Cutting a 16-site piece of the square lattice into fragments: lower bounds in the Hubbard model

The sites, with one orbital each, lie on a square grid:

 1   2   3   4
 5   6   7   8
         9  10  11
            12  13  14
                15  16

The 21 nearest-neighbour bonds are 1–2–3–4, 5–6–7–8, 9–10–11, 12–13–14, 15–16, 1–5, 2–6, 3–7, 4–8, 7–9, 8–10, 10–12, 11–13, 13–15 and 14–16. The Hamiltonian is H = −t Σ hᵢⱼ + U Σ nᵢ↑nᵢ↓, where hᵢⱼ = Σσ (c†ᵢσ cⱼσ + h.c.) hops along a bond. Here t = 1 and U = 2, so energies are in units of t.

We bound E₀, the lowest energy of this finite lattice model with 14 electrons, using interacting pieces of at most six sites.

Bounds are rounded outwards (lower ones down, upper ones up, after a tiny safety margin that can shift even round values), unless marked “about”. Gaps and percentages come from the printed numbers.

From above, the best determinant found, with Sᶻ = 1, gives −14.568 and a matrix-product state of bond dimension 200 gives E₀ ≤ −15.303, with a hopping energy of −19.1. For a lower bound, put xᵢ = nᵢ − 1 and qᵢ = xᵢ²/2. Since Σxᵢ = −2, the on-site terms equal 2Σqᵢ − 2, and any multiple μ(Σxᵢ + 2) can be subtracted. If H is cut into pieces, E₀ is at least the sum of their lowest eigenvalues, each taken over all electron numbers N and spins S (Anderson's bound).

Start with the bonds. Each term is shared equally among those of the 21 pieces that contain it. Here μ = −2.4, which leaves a constant of 2.8. Like pieces share a row.

piece | how many | N, S | energy ≥
−h₁₂ + q₁ + (2/3)q₂ + 1.2x₁ + 0.8x₂ | 4 | 2, 0 | −1.65215
−h₁₅ + q₁ + q₅ + 1.2(x₁ + x₅) | 3 | 1, 1/2 | −1.70001
−h₂₃ + (2/3)(q₂ + q₃) + 0.8(x₂ + x₃) | 2 | 2, 0 | −1.69426
−h₃₇ + (2/3)q₃ + 0.5q₇ + 0.8x₃ + 0.6x₇ | 4 | 2, 0 | −1.73689
−h₇₉ + 0.5q₇ + q₉ + 0.6x₇ + 1.2x₉ | 8 | 2, 0 | −1.72056

So E₀ ≥ 2.8 − 4×1.65215 − 3×1.70001 − 2×1.69426 − 4×1.73689 − 8×1.72056 = −33.00919. The pieces' ground states disagree: ⟨q₁⟩ is 0.206 in {1, 2} but 0.250 in {1, 5} (the symmetry-averaged trial state has 0.184). Moving a little of a term to the piece where it contributes the higher energy raises the sum.

The next table tunes the shares, then adds a free-electron piece that spans the whole graph (its minimum is −Σ|one-electron levels|), and then lets overlapping pieces trade terms Sᵢ·Sⱼ, xᵢxⱼ and longer hops that cancel in the sum. Each entry has its own tuned μ.

pieces | how many | sites in each | equal | tuned | free piece | trades | gap/hopping energy | seconds
bonds | 21 | 2 | −33.01 | −32.62 | −19.26 | −19.26 | 21% | 2.1
stars (a site and its neighbours) | 16 | 3–5 | −21.51 | −19.29 | −17.95 | −17.77 | 13% | 5.8
connected triples | 39 | 3 | −25.04 | −24.29 | −18.56 | −18.38 | 16% | 7.9
squares | 6 | 4 | −18.58 | −18.19 | −17.35 | −17.32 | 11% | 1.9
connected sets of four | 65 | 4 | −23.92 | −17.68 | −17.24 | −17.01 | 8.9% | 84
fused squares (joined in pairs where they share a bond) | 5 | 4–6 | −17.86 | −17.04 | −16.74 | −16.56 | 6.6% | 7.8

For the fused squares, the three steps remove 32%, 12% and 7% of the equal shares' gap. Without the free piece, the tuned bonds and connected triples do worse than simply dropping U, which gives about −20.52.

Here is a whole certificate on the fused squares, with the shares from the column “free piece” rounded. Here μ = −0.65, which leaves a constant of −0.7. A piece's slack is its mean in the trial state less its bound.

piece | copies | N, S | energy ≥ | slack
−0.9h₁₂ − 0.95h₁₅ − 0.45(h₂₃ + h₆₇) − 0.75h₂₆ − 0.15h₃₇ − 0.85h₅₆ + 2(q₁ + q₅) + 1.75q₂ + 0.5q₃ + 1.9q₆ + 0.85q₇ + 0.6(x₁ + x₅) + 0.5x₂ + 0.35x₃ + 0.55x₆ + 0.4x₇ | 1 | 5, 1/2 | −3.167 | 0.207
−0.25(h₂₃ + h₃₇ + h₄₈) − 0.05h₂₆ − 0.45h₃₄ − 0.1(h₆₇ + h₇₈) + 0.25(q₂ + q₇) + 1.1q₃ + 0.9q₄ + 0.1q₆ + 0.35q₈ + 0.1x₂ + 0.15(x₃ + x₈) + 0.2x₄ + 0.05x₆ | 1 | 6, 0 | −1.049 | 0.149
−0.3h₃₄ − 0.2h₃₇ − 0.55h₄₈ − 0.5(h₇₈ + h₇₉ + h₈,₁₀ + h₉,₁₀) + 0.4q₃ + 1.1q₄ + 0.9q₇ + 1.65q₈ + 2q₉ + 1.3q₁₀ + 0.1x₃ + 0.35(x₄ + x₁₀) + 0.2x₇ + 0.4x₈ + 0.6x₉ | 1 | 5, 1/2 | −1.954 | 0.311
−0.5(h₁₀,₁₁ + h₁₀,₁₂) − 0.6(h₁₁,₁₃ + h₁₂,₁₃) + 0.7q₁₀ + 2(q₁₁ + q₁₂) + 0.95q₁₃ + 0.2x₁₀ + 0.65(x₁₁ + x₁₂) + 0.3x₁₃ | 1 | 2, 0 | −1.461 | 0.293
−0.7(h₁₃,₁₄ + h₁₃,₁₅) − 0.9(h₁₄,₁₆ + h₁₅,₁₆) + 1.05q₁₃ + 2(q₁₄ + q₁₅ + q₁₆) + 0.3x₁₃ + 0.65(x₁₄ + x₁₅) + 0.6x₁₆ | 1 | 2, 0 | −2.237 | 0.206
−0.1(h₁₂ + h₁₄,₁₆ + h₁₅,₁₆) − 0.05h₁₅ − 0.3(h₂₃ + h₁₃,₁₄ + h₁₃,₁₅) − 0.2(h₂₆ + h₄₈) − 0.25h₃₄ − 0.4(h₃₇ + h₇₈ + h₁₁,₁₃ + h₁₂,₁₃) − 0.15h₅₆ − 0.45h₆₇ − 0.5(h₇₉ + h₈,₁₀ + h₉,₁₀ + h₁₀,₁₁ + h₁₀,₁₂) + 0.05(x₁ + x₂ + x₃ + x₅ + x₆ + x₇ + x₉ + x₁₃ + x₁₆) + 0.1(x₄ + x₈ + x₁₀) | 1 | free | −6.275 | 0.373

So E₀ ≥ −0.7 − 3.167 − 1.049 − 1.954 − 1.461 − 2.237 − 6.275 = −16.843. The slacks add up to 1.539, which is this certificate's gap up to rounding, and 24% of that lies in the free piece. The best entry in the table of all the cuts gives −16.56 ≤ E₀ ≤ −15.303.